Boundary terms in a cluster bound for the attractive Hubbard model on the tetrahelix at n = 4/3

Spin-½ electrons move on an infinite one-dimensional lattice. The bonds are of three types:
  α (first neighbours): j–(j+1), with t = 1
  β (second neighbours): j–(j+2), with t = 1
  γ (third neighbours): j–(j+3), with t = 0.5
Each site has six bonds.

  H = −Σ_bonds t T_ij + Σ_sites U d_i,

with T_ij = Σ_σ (c†_iσ c_jσ + h.c.), n_i = n_i↑ + n_i↓ and d_i = n_i↑ n_i↓. Here U = −4. There are n = 4/3 electrons per site, and e is the ground-state energy per site.

Take 6 consecutive sites, numbered 1 to 6. Which equalities between the means of equivalent operators raise its lower bound on e most, once the weights of H's own terms are optimized?

Bounds are rounded outwards (lower ones down, upper ones up). Gaps and percentages come from the printed numbers.

Averaging a ground state over the lattice's symmetries keeps its energy and gives equivalent terms equal means. So if a cluster operator h has the same total coefficient, for each type of term, as one cell of H − μ Σ n_i, then e − (4/3)μ = ⟨h⟩, which is at least the lowest level λ of h over all sectors of particle number and Sᶻ. Each bound has its own best μ, and a cluster's means refer to a mixture of the lowest states of h with the right density. The cluster has the bonds α 12 23 34 45 56, β 13 24 35 46, γ 14 25 36. Equal weights give
  h = −0.2(T_12 + T_23 + T_34 + T_45 + T_56) − 0.25(T_13 + T_24 + T_35 + T_46) − (1/6)(T_14 + T_25 + T_36) − (2/3)(d_1 + d_2 + d_3 + d_4 + d_5 + d_6) − μ[(1/6)(n_1 + n_2 + n_3 + n_4 + n_5 + n_6)],
and e ≥ −3.5168 at μ ≈ −1.16. The largest sector has 400 states. Some of the means that should agree are (uncertified)
  d_1 0.703, d_2 0.691, d_3 0.331;
  T_12 0.099, T_23 0.062, T_34 0.131;
  T_13 1.048, T_24 0.979;
  n_1 1.573, n_2 1.538, n_3 0.889.
The optimized weights, at μ = −1.16, round to
  h = −0.21(T_12 + T_56)/2 − 0.45(T_23 + T_45)/2 − 0.34 T_34 − 0.42(T_13 + T_46)/2 − 0.58(T_24 + T_35)/2 − 0.37(T_14 + T_36)/2 − 0.13 T_25 − 0.64(d_1 + d_6)/2 − 0.9(d_2 + d_5)/2 − 2.46(d_3 + d_4)/2 + 0.2(n_1 + n_6)/2 + 0.21(n_2 + n_5)/2 + 0.75(n_3 + n_4)/2.
With 0, 1, 2, … electrons the lowest levels are about 0.00, −0.67, −1.61, −1.61, −1.77, −1.71, −1.851, −1.75, −1.881, −1.74, −1.81, −1.63, −1.68. The proved minimum gives e ≥ −1.8814 − 1.16 × 4/3 ≥ −3.4281. A separate certificate, not shown, has less rounded coefficients, and its own minimum over all particle numbers gives −3.4277.

Upper bounds come from trial states. Uncorrelated sites, filled at random so as to minimize just the on-site terms, have energy −8/3. A BCS state (on-site pair amplitudes up to 0.39) gives e ≤ −3.2242. Matrix-product states of bond dimension 16, 40 and 100 give e ≤ −3.2115, −3.2404 and −3.2445. A gap is the distance from a lower bound to −3.2445, relative to the energy −8/3 + 3.2445 ≈ 0.5778 gained over the uncorrelated sites.

If operators F and G are equivalent in the lattice, a multiple of F − G may be added to h, and the best one forces ⟨F⟩ = ⟨G⟩. Below, operators are averaged over the permutations generated by (1 6)(2 5)(3 4). We write P_ij = c†_i↑ c†_i↓ c_j↓ c_j↑ + h.c., X_ij = Σ_σ (c†_iσ c_jσ + h.c.) n_i,−σ and R_kij = c†_k↑ c†_k↓ (c_i↓ c_j↑ + c_j↓ c_i↑) + h.c. For the five types of operator whose means disagree most, among simple ones on up to three orbitals, imposing just the most violated relation gives
  n_1 n_2 n_4 − n_2 n_3 n_5, with mean 0.200: e ≥ −3.4272;
  n_1 n_2 n_5 − n_1 n_4 n_5, with mean 0.162: e ≥ −3.4267;
  R_123 − R_234, with mean 0.126: e ≥ −3.4149;
  R_245 − R_134, with mean 0.118: e ≥ −3.4145;
  n_1 n_2 − n_2 n_3, with mean 0.096: e ≥ −3.4266.
Each step below makes such trials and keeps the best, reoptimizing all coefficients.
step | F | G | ⟨F⟩, ⟨G⟩ before | both after | lower bound | its rise as a share of the starting gap
1 | R_245 | R_134 | 0.011, −0.107 | −0.045 | −3.4145 | 7.2%
2 | n_1 T_35 | n_2 T_46 | 1.505, 1.398 | 1.433 | −3.4104 | 2.2%
3 | n_2 T_34 | n_1 T_23 | 0.308, 0.200 | 0.247 | −3.4077 | 1.5%
4 | X_21 | X_34 | 0.035, −0.022 | −0.0004 | −3.3989 | 4.8%
5 | n_1 T_25 | n_2 T_36 | 0.271, 0.181 | 0.193 | −3.3971 | 1.0%
6 | R_345 | R_234 | −0.058, −0.124 | −0.087 | −3.3940 | 1.7%
7 | P_34 | P_12 | 0.194, 0.144 | 0.176 | −3.3932 | 0.4%
8 | P_25 | P_14 | 0.220, 0.168 | 0.187 | −3.3919 | 0.7%
9 | R_312 | R_345 | −0.036, −0.080 | −0.072 | −3.3905 | 0.8%
10 | n_3 n_4 | n_1 n_2 | 1.799, 1.747 | 1.783 | −3.3899 | 0.3%
11 | n_2 T_14 | n_3 T_14 | 0.226, 0.198 | 0.215 | −3.3897 | 0.1%
12 | n_1 d_2 | n_3 d_2 | 0.776, 0.741 | 0.766 | −3.3892 | 0.3%

At step 4 the largest mismatch, 0.130 between n_1 n_2 n_4 and n_2 n_3 n_5, would have gained 0.0001, against 0.0088 for the one kept.

Optimizing the weights of H's terms imposes 8 relations and gives −3.4277. Whole families, with S_i the spin at i, Y_ij = Σ_σ (c†_iσ c_jσ + h.c.)(n_i,−σ − n_j,−σ)² and S_ij = ½ c†_i σ c_j + h.c. (σ being the Pauli matrices), add to that:
family | more relations | lower bound | share of that gap closed
+ X_ij | 10 | −3.3931 | 19%
+ R_kij | 14 | −3.4027 | 14%
+ n_k T_ij | 14 | −3.4122 | 8.5%
+ S_k·S_ij | 14 | −3.4132 | 7.9%
+ d_k T_ij | 14 | −3.4143 | 7.3%
+ n_k S_i·S_j | 14 | −3.4160 | 6.4%
+ d_k S_i·S_j | 14 | −3.4169 | 5.9%
+ Y_ij | 4 | −3.4174 | 5.6%
+ S_i·S_j | 4 | −3.4212 | 3.5%
+ n_i d_j | 10 | −3.4221 | 3.1%
+ d_i d_j | 4 | −3.4238 | 2.1%
+ n_i n_j | 4 | −3.4248 | 1.6%
+ P_ij | 4 | −3.4249 | 1.5%
+ n_k n_i n_j | 4 | −3.4249 | 1.5%
+ the families on up to two orbitals together | 40 | −3.3868 | 22%
+ the families on up to three orbitals together | 128 | −3.3813 | 25%
The first eight families' largest mismatches at the optimized weights are X_21 0.026 against X_34 −0.049; R_123 −0.041 against R_234 −0.167; n_2 T_34 0.276 against n_1 T_23 0.189; S_3·S_12 −0.028 against S_3·S_45 −0.042; d_3 T_14 0.273 against d_2 T_14 0.214; n_2 S_4·S_6 −0.093 against n_1 S_3·S_5 −0.110; d_2 S_4·S_6 −0.045 against d_1 S_3·S_5 −0.055; Y_34 0.194 against Y_12 0.130.
The last row took 25 s from a warm start, and the twelve chosen relations reach 83% of its gain over their starting point.

The gap 0.1368 of the best bound splits among the terms of H by the difference of their uncertified means:
term | coefficient per site | mean in the bound | in the best trial state | part of the gap
d_i | −4 | 0.572 | 0.600 | −0.112
T_ij on α bonds | −1 | 0.142 | 0.252 | −0.110
T_ij on β bonds | −1 | 0.942 | 0.544 | 0.398
T_ij on γ bonds | −0.5 | 0.022 | 0.099 | −0.039

Result: −3.3813 ≤ e ≤ −3.2445, a gap of 24%. The lower bound comes from adding the families on up to three orbitals together, by a separate certificate that is not shown. The best mean-field energy found, −3.2242, is too high by 0.0203 to 0.1571.